A static Holstein distortion of the spinless t–V model on the two-leg ladder at n = 1/4

Spinless fermions move on an infinite one-dimensional lattice with sites A, B, C and D in each cell. Each cell's bonds, with the far end's cell offset in brackets, are of two types:
  α (legs): A–C, B–D, C–A(1), D–B(1), with t = 1, V = 1
  β (rungs): A–B, C–D, with t = 0.7, V = 0.7
Each site has three bonds.

  H = Σ_bonds [−t T_ij + V n_i n_j],

with T_ij = c†_i c_j + h.c. and n_i = c†_i c_i. There are n = 1/4 fermions per site, or 1 per cell, and e is the ground-state energy per site. A static distortion adds u n_i to H on A and B, and subtracts it on C and D, at an elastic cost Ku² per site, with |u| ≤ 4. For which K does the minimum of Φ = e(u) + Ku² provably lie at u ≠ 0, and where?

Bounds on e, Φ and |u| are rounded outwards (lower ones down, upper ones up), and the limits on K down. Gaps come from the printed numbers.

Lower bounds come from Anderson's argument. In a symmetry-averaged state equivalent terms have equal means, so one cell of H − μ Σ n_i has the same mean as any cluster operator h with the same total coefficient for each type of term. That mean is at least the lowest level of h over all particle numbers. All sites are equivalent. At u ≠ 0 only the symmetries that keep the distortion count, so some types split. The coefficients are optimized on the sites A0 B0 C0 D0 A1 B1, and then on A0 B0 C0 D0 A1 B1 C1 D1 A2 B2 C2 D2 A3, in 5 s a point. Sites are named by position, so B1 is site B of cell 1. Upper bounds are from matrix-product states of bond dimension up to 56. The gap between the two is given relative to the energy 0.5598 that the undistorted trial state gains over uncorrelated sites, filled at random. At u = 0 these have energy 0.0844.

At u = 0, with sites numbered from 1 as listed, the coefficients on six sites, at μ = −1.08, round to
  h = −4(T_13 + T_24 + T_35 + T_46)/4 − 0.96(T_12 + T_56)/2 − 0.44 T_34 + 4(n_1 n_3 + n_2 n_4 + n_3 n_5 + n_4 n_6)/4 + 0.62(n_1 n_2 + n_5 n_6)/2 + 0.78 n_3 n_4 + 1.7(n_1 + n_2 + n_5 + n_6)/4 + 2.62(n_3 + n_4)/2.
With 0, 1, 2, … fermions the lowest levels are about 0.00, −1.080, −1.083, −0.76, 0.71, 4.52, 9.72. The proved minimum gives e ≥ [−1.0835 − 1.08]/4 ≥ −0.5409. A separate certificate, not shown, has less rounded coefficients, and its own minimum over all particle numbers gives −0.5406.

At u = 2, the coefficients on six sites, at μ = −1.64, round to
  h = −4(T_13 + T_24 + T_35 + T_46)/4 − 0.7(T_12 + T_56)/2 − 0.7 T_34 + 4(n_1 n_3 + n_2 n_4 + n_3 n_5 + n_4 n_6)/4 + 0.7(n_1 n_2 + n_5 n_6)/2 + 0.7 n_3 n_4 + 7.28(n_1 + n_2 + n_5 + n_6)/4 − 0.72(n_3 + n_4)/2.
The levels are about 0.00, −1.692, −1.691, 0.52, 3.63, 7.25, 11.96. The proved minimum gives e ≥ [−1.6925 − 1.64]/4 ≥ −0.8332. A separate certificate with less rounded coefficients gives −0.8331.

The table's other lower bounds, including all those on 13 sites, come from separate certificates that are not shown. Unless stated otherwise, what follows uses the better lower bound in each row.
u | lower bound, 6 sites | lower bound, 13 sites | upper bound | gap
0 | −0.5406 | −0.4898 | −0.4754 | 2.6%
0.25 | −0.5668 | −0.4949 | – | –
0.5 | −0.5896 | −0.5113 | −0.5016 | 1.7%
1 | −0.6542 | −0.5797 | −0.5774 | 0.41%
1.5 | −0.7376 | −0.6718 | −0.6709 | 0.16%
2 | −0.8331 | −0.7748 | −0.7744 | 0.071%
2.5 | −0.9366 | −0.8842 | −0.8840 | 0.036%
3 | −1.0452 | −0.9977 | −0.9975 | 0.036%
4 | −1.2721 | −1.2318 | – | –

The lattice distorts if some trial state has Φ below the lower bound at u = 0:
  u = 0.5: (−0.4898 + 0.5016)/0.5² proves it for K < 0.047
  u = 1: (−0.4898 + 0.5774)/1² proves it for K < 0.087
  u = 1.5: (−0.4898 + 0.6709)/1.5² proves it for K < 0.080
  u = 2: (−0.4898 + 0.7744)/2² proves it for K < 0.071
  u = 2.5: (−0.4898 + 0.8840)/2.5² proves it for K < 0.063
  u = 3: (−0.4898 + 0.9975)/3² proves it for K < 0.056
So u ≠ 0 for every K < 0.087. The bound from six sites would reach K < 0.058. If the trial energy at u = 0 were exact, the limit would be 0.104.

A symmetry reverses u, and e is concave in u since H is linear in it. So between grid points e lies above the chords of the lower bounds. At K = 0.07 the best trial state has Φ ≤ −0.6709 + 0.07 × 1.5² ≤ −0.5134.
range of u | slope of the chord | Φ is at least | verdict
0 to 0.25 | −0.0204 | −0.4913 | excluded
0.25 to 0.5 | −0.0656 | −0.4939 | excluded
0.5 to 1 | −0.1368 | −0.5098 | excluded
1 to 1.5 | −0.1842 | −0.5167 | possible
1.5 to 2 | −0.206 | −0.5143 | possible
2 to 2.5 | −0.2188 | −0.4948 | excluded
2.5 to 3 | −0.227 | −0.4467 | excluded
3 to 4 | −0.2341 | −0.3677 | excluded
Solving for the crossings, and rounding outwards, leaves 1.09 ≤ |u| ≤ 1.59.

At K = 0.048, u = 2.5 gives Φ ≤ −0.5840, which leaves 2.04 ≤ |u| ≤ 2.52. At K = 0.1, u = 1 gives Φ ≤ −0.4774, which leaves |u| ≤ 1.1. At K = 0.4, u = 0 gives Φ ≤ −0.4754, which leaves |u| ≤ 0.22.